Orientation of BrZnI in 80 kV/cm and 3 GW/cm²

Treat BrZnI as a rigid linear rotor with B = 0.4658 GHz. A static field of 80 kV/cm acts on its dipole of 0.63 D, and a nonresonant laser of 3 GW/cm², polarized along that field, acts on its polarizability anisotropy of 8.9 Å³ (B3LYP/def2-TZVPPD). The coupling is 0.5034 GHz per D·kV/cm and 0.3163 GHz per Å³·GW/cm². In units of B, rounded, with constants dropped and nuclear spin ignored,

H = J² − 54.5 cos θ − 18.1 cos²θ,

where θ is the angle between axis and field. The angular momentum J has projection M = 0 on the field. Bound the lowest energy E in this sector, and its ⟨cos θ⟩. All claims are about this model, not about experiment.

Bounds, including derived ones and the tabulated min U and max U, are rounded outwards (lower ones down, upper ones up). Slacks come from the printed numbers.

Put c = cos θ and write the state's θ dependence as f(c). Then H takes f to −(1 − c²)f″ + 2cf′ + (−54.5c − 18.1c²)f. Dropping the derivatives gives E ≥ −72.60, from c = 1. The field-free state f = 1 has ⟨c⟩ = 0 and ⟨c²⟩ = 1/3, so E ≤ −6.03.

For f = exp(∫W dc) the local energy is

U = −54.5c − 18.1c² + 2cW − (1 − c²)(W′ + W²),

and Barta's inequalities put E between its least and greatest values on [−1, 1]. The least is concave in W, so finding a good polynomial W is a convex problem.

W = 6.4 gives U = −40.96 − 41.7c + 22.86c², with minimum −59.977 at c = 0.91.

W = 7.2719 − 0.8959c gives U ≈ −51.98463 − 26.92641c + 31.290193c² − 13.02979c³ + 0.802637c⁴, with minima −59.84785 at c = 0.85 and −59.84800 at c = 1.

W = 7.65936 − 1.69555c + 0.4166c² gives U ≈ −56.9702456 − 14.0408243c + 26.2224771c² − 22.8945234c³ + 9.083113c⁴ − 1.4127323c⁵ + 0.1735556c⁶, with minima −59.839756 at c = 0.75 and −59.839755 at c = 0.96.

In the table, Ritz's upper bound uses a polynomial f of one degree more than W. Degree 25 gives E ≤ −59.83913211, which is 53.8 below the field-free state's energy. Slack is the distance from min U up to that bound, relative to 53.8. The moments are those of the dual optimum, an uncertified distribution on the lowest points of U.

degree of W | min U | slack | max U | Ritz | ⟨c⟩ | ⟨c²⟩ | time
0 | −59.98 | 0.26% | 24 | −38 | 0.925 | 0.855 | 30 ms
1 | −59.8480 | 0.016% | 21 | −51.7 | 0.923 | 0.858 | 60 ms
2 | −59.83976 | 0.0012% | 17 | −56.9 | 0.923 | 0.858 | 80 ms
3 | −59.839200 | 0.00013% | 15 | −58.95 | 0.923 | 0.858 | 100 ms
5 | −59.8391334 | 2.4×10⁻⁶% | 10 | −59.798 | 0.923 | 0.858 | 200 ms

The state of degree 25 has ⟨c⟩ = 0.923 and ⟨c²⟩ = 0.858. Altogether −59.8391334 ≤ E ≤ −59.83913211, or about −27.87 GHz for BrZnI. Barta's lower bound is closer than Ritz's upper one in every row. The constant W = 54.5/2 would make U flat, and the bound exact, if the cos²θ coupling were W² ≈ 743 in place of 18.1.

E is concave in the coupling x = 54.5 of cos θ, with slope −⟨cos θ⟩. Lower bounds on either side (each from its own W), with the Ritz bound at x (rounded up), therefore enclose the slope. W of degree 0 gives E ≥ −50.76 at x = 44.5 and E ≥ −69.25 at 64.5, so (−50.76 + 59.83)/10 ≤ ⟨cos θ⟩ ≤ (−59.83 + 69.25)/10, or 0.907 ≤ ⟨cos θ⟩ ≤ 0.942. W of degree 1 gives E ≥ −57.08 at x = 51.5 and E ≥ −62.621 at 57.5, so (−57.08 + 59.839)/3 ≤ ⟨cos θ⟩ ≤ (−59.839 + 62.621)/3, or 0.9196 ≤ ⟨cos θ⟩ ≤ 0.9274. W of degree 5 gives E ≥ −59.7467966 at x = 54.4 and E ≥ −59.9314747 at 54.6, so (−59.7467966 + 59.8391321)/0.1 ≤ ⟨cos θ⟩ ≤ (−59.8391321 + 59.9314747)/0.1, or 0.923355 ≤ ⟨cos θ⟩ ≤ 0.923426. The mean dipole of BrZnI along the field is between 0.581713 and 0.581759 D.

Gaps and ratios use the printed bounds unless stated. Intermediate decimals and uncertified values are each rounded from full precision. The final lower bound is the table's at degree 5.